Casimir bounds for Ni₄Mn₃ as a 7-site fragment of the face-centred cubic lattice

Sites 1, 2, 6 are Mn²⁺ (s = 5/2); sites 3, 4, 5, 7 are Ni²⁺ (s = 1). H = Σ J Sᵢ·Sⱼ over 13 bonds (model values, cm⁻¹):
J = 10 on 3–4, 3–5, 4–5, 5–7
J = 2 on 1–2, 1–3, 1–5, 2–4, 2–5, 3–6, 4–6, 5–6, 6–7
Bound E₀, the lowest of its 17,496 energies, by splitting H into solvable pieces.

Bounds are rounded outwards (lower ones down, upper ones up). Gaps, the slack and its shares come from the printed numbers.

If H is a sum of pieces, E₀ is at least the sum of their lowest eigenvalues. S(A) sums the spins on the sites A, so S(A)² = Σ s(s+1) + 2Σ Sᵢ·Sⱼ. Two such spins of sizes a and b, coupled to c (written a ⊗ b → c), have S(A)·S(B) = [c(c+1) − a(a+1) − b(b+1)]/2. Images are under (1 2)(3 4).

Minimizing each bond, E₀ ≥ −2×(5/2)×(5/2 + 1) − 8×2×1×(5/2 + 1) − 4×10×1×(1 + 1) = −153.5. That would need S₅·S(1,2,3,4,6,7) = −3×3.5 − 3×2 = −16.5, below its minimum −11.5.

A star is a site with some of its neighbours. A linear program shares the couplings among stars:
  S₅·S(1,3,4,6,7) ≥ −1×(8 + 1) = −9; likewise S₅·S(2,3,4,6,7)
  2 S₃·S(1,4,5) ≥ −2×1×(9/2 + 1) = −11; likewise S₄·S(2,3,5)
  2 S₃·S(4,5,6) ≥ −2×1×(9/2 + 1) = −11; likewise S₄·S(3,5,6)
  S₁·S(2,5) ≥ −(5/2)×(7/2 + 1) = −11.25; likewise S₂·S(1,5)
  S₃·S(4,5) ≥ −1×(2 + 1) = −3; likewise S₄·S(3,5)
  3 S₅·S(3,7) ≥ −3×1×(2 + 1) = −9; likewise S₅·S(4,7)
  2 S₇·S(5,6) ≥ −2×1×(7/2 + 1) = −9
Pairs in several pieces get their full J: 2×1 = 2 on 1–2, 1–5, 5–6; 4×2 + 2×1 = 10 on 3–4; 3 + 2×2 + 3×1 = 10 on 3–5; 2×3 + 2 + 2×1 = 10 on 5–7 (and pairs equivalent by symmetry). So E₀ ≥ −2×9 − 2×11 − 2×11 − 2×11.25 − 2×3 − 2×9 − 9 = −117.5. No weights do better: ⟨Sᵢ·Sⱼ⟩ = −8.75 on 1–2; −2.5 on 1–3, 1–5, 2–4, 2–5, 3–6, 4–6, 5–6, 6–7; −2 on 3–4, 5–7; −1 on 3–5, 4–5 obeys all such inequalities at this energy. But it makes S(3,4,5,6)² = 14.75 + 2×(−2 − 2×1 − 3×2.5) = −8.25, below its minimum 0.75.

Adding triangles and tetrahedra:
  S(3,4,5,6)² ≥ (1/2)×(3/2) = 0.75
  S(1,2,5)² ≥ 0
  2 S₃·S(1,4) ≥ −2×1×(7/2 + 1) = −9; likewise S₄·S(2,3)
  2 S(3,4,5)² ≥ 0
  4 S₅·S(3,7) ≥ −4×1×(2 + 1) = −12; likewise S₅·S(4,7)
  2 S₇·S(5,6) ≥ −2×1×(7/2 + 1) = −9
Pairs in several pieces get their full J: 4 + 3×2 = 10 on 3–4; 2×4 + 2 = 10 on 3–5, 5–7 (and pairs equivalent by symmetry). Subtract the squares' s(s+1) terms, 10×2 + 3×8.75 = 46.25. So E₀ ≥ 0.75 − 2×9 − 2×12 − 9 − 46.25 = −96.5. Bicliques such as S(1,4)·S(2,3,5) gain nothing.

S(A)², S(B)² and S(A)·S(B) commute, so mixed pieces are solvable too, bonded or not:
  2 S₅·S(1,2,3,4,7) + 0.4 S(1,2,3,4,7)² is least at 1 ⊗ 2 → 1: 2×(−3) + 0.4×6 = −3.6
  2 S₆·S(3,4,5,7) + 2 S(3,4,5,7)² is least at 5/2 ⊗ 1 → 3/2: 2×(−3.5) + 2×2 = −3
  −1.4 S₇·S(1,2,3,4) + 0.6 S(1,2,3,4)² is least at 1 ⊗ 1 → 2: −1.4×1 + 0.6×2 = −0.2
  4 S₅·S(3,4,7) + 0.7 S(3,4,7)² is least at 1 ⊗ 2 → 1: 4×(−3) + 0.7×6 = −7.8
  −2 S₃·S(2,7) + 0.3 S(2,7)² is least at 1 ⊗ 5/2 → 7/2: −2×2.5 + 0.3×8.75 = −2.375 [2 images]
  −2.8 S₇·S(3,4) + 1.3 S(3,4)² is least at 1 ⊗ 1 → 2: −2.8×1 + 1.3×2 = −0.2
Pairs in several pieces get their full J: 1.2 + 0.8 = 2 on 1–2, 1–3; 1.2 + 0.8 − 2 = 0 on 1–4; 0.8 + 0.6 − 1.4 = 0 on 1–7; 4 + 2.6 + 1.4 + 1.2 + 0.8 = 10 on 3–4; 2×4 + 2 = 10 on 3–5, 5–7; 4 + 1.4 + 0.8 − 1.4 − 2 − 2.8 = 0 on 3–7 (and pairs equivalent by symmetry). Subtract the squares' s(s+1) terms, 15.7×2 + 2.6×8.75 = 54.15. So E₀ ≥ −3.6 − 3 − 0.2 − 7.8 − 2×2.375 − 0.2 − 54.15 = −73.7.

Any state's mean energy bounds E₀ from above. A collinear state with 2, 3, 5 down frustrates 2–5, 3–5, 4–6, 6–7 and gives −12.5 − 3×10 − 5×5 + 3×5 + 10 = −42.5. In a coupled state Sᵢ acts as gᵢS(A) (projection theorem), with g = 1 at first. Joining A to B adds the energy K times the product S(A)·S(B), where K = Σ J gᵢgⱼ over the bonds between them:
  Align S(1,4) to 7/2: g = 2/7 for s = 1 and 5/7 for s = 5/2.
  S(1,4) with S₂, 7/2 ⊗ 5/2 → 1: product (2 − 15.75 − 8.75)/2 = −11.25, K = 2×(5/7) + 2×(2/7) = 2, energy −22.5; g scales by (15.75 − 11.25)/2 = 9/4 and −5/4.
  S(1,2,4) with S₃, 1 ⊗ 1 → 1: product (2 − 2 − 2)/2 = −1, K = 2×(45/28) + 10×(9/14) = 135/14, energy −135/14; g scales by 1/2 and 1/2.
  S(1,2,3,4) with S₇, 1 ⊗ 1 → 2: product (6 − 2 − 2)/2 = 1, K = 0, energy 0; g scales by 1/2 and 1/2.
  S(1,2,3,4,7) with S₅, 2 ⊗ 1 → 1: product (2 − 6 − 2)/2 = −3, K = 2×(45/112) + 2×(−5/16) + 10×(1/4) + 10×(9/56) + 10×(1/2) = 65/7, energy −195/7; g scales by (6 − 3)/2 = 3/2 and −1/2.
  S(1…5,7) with S₆, 1 ⊗ 5/2 → 3/2: product (3.75 − 2 − 8.75)/2 = −3.5, K = 2×(3/8) + 2×(27/112) + 2×(−1/2) + 2×(3/4) = 97/56, energy −6.0625.
So E₀ ≤ −22.5 − 135/14 − 195/7 − 6.0625 = −66.0625, with S = 3/2.

method | certified E₀ | relative gap to −69.995
13 bonds | ≥ −153.500 | 119%
+ 99 stars | ≥ −117.500 | 68%
+ 9 triangles and tetrahedra | ≥ −96.500 | 38%
+ 17 bicliques | ≥ −96.500 | 38%
7 pieces as above | ≥ −73.700 | 5.3%
best mixed pieces found (<0.1 s) | ≥ −73.643 | 5.2%
SDP, ⟨O†O⟩ ≥ 0 for O linear in the spins (13 moments, <0.1 s) | ≥ −90.917 | 30%
SDP, O quadratic (140 moments, <0.1 s) | ≥ −71.113 | 1.6%
collinear | ≤ −42.500 | 39%
coupled | ≤ −66.062 | 5.6%
diagonalization (blocks ≤ 342, 0.1 s) | −69.996 to −69.995 | 0

Uncertified ⟨Sᵢ·Sⱼ⟩, averaged over images, in the ground state (coupled state in brackets): −8.39 (−8.04) on 1–2, −2.17 (−2.41) on 1–3, −0.03 (−0.13) on 1–5, −0.82 (−0.64) on 3–4, −0.70 (−0.62) on 3–5, −1.30 (−1.08) on 3–6, 1.73 (1.75) on 5–6, −1.53 (−1.50) on 5–7, −2.53 (−2.63) on 6–7. The last split's slack, −69.995 + 73.7 = 3.705, divides among its pieces by how far their means in that state (from unrounded correlations) exceed their minima:
piece | mean | minimum | share with images
−2 S₃·S(2,7) + 0.3 S(2,7)² | −1.61 | −2.375 | 41%
2 S₆·S(3,4,5,7) + 2 S(3,4,5,7)² | −1.9 | −3 | 30%
−2.8 S₇·S(3,4) + 1.3 S(3,4)² | 0.30 | −0.2 | 13%
4 S₅·S(3,4,7) + 0.7 S(3,4,7)² | −7.33 | −7.8 | 13%
−1.4 S₇·S(1,2,3,4) + 0.6 S(1,2,3,4)² | −0.115 | −0.2 | 2%
2 S₅·S(1,2,3,4,7) + 0.4 S(1,2,3,4,7)² | −3.575 | −3.6 | 1%

Diagonalization finds S = 3/2 for the ground state. It puts other total spins, led by 1/2, above −68.890, so at least 1.105 cm⁻¹ higher.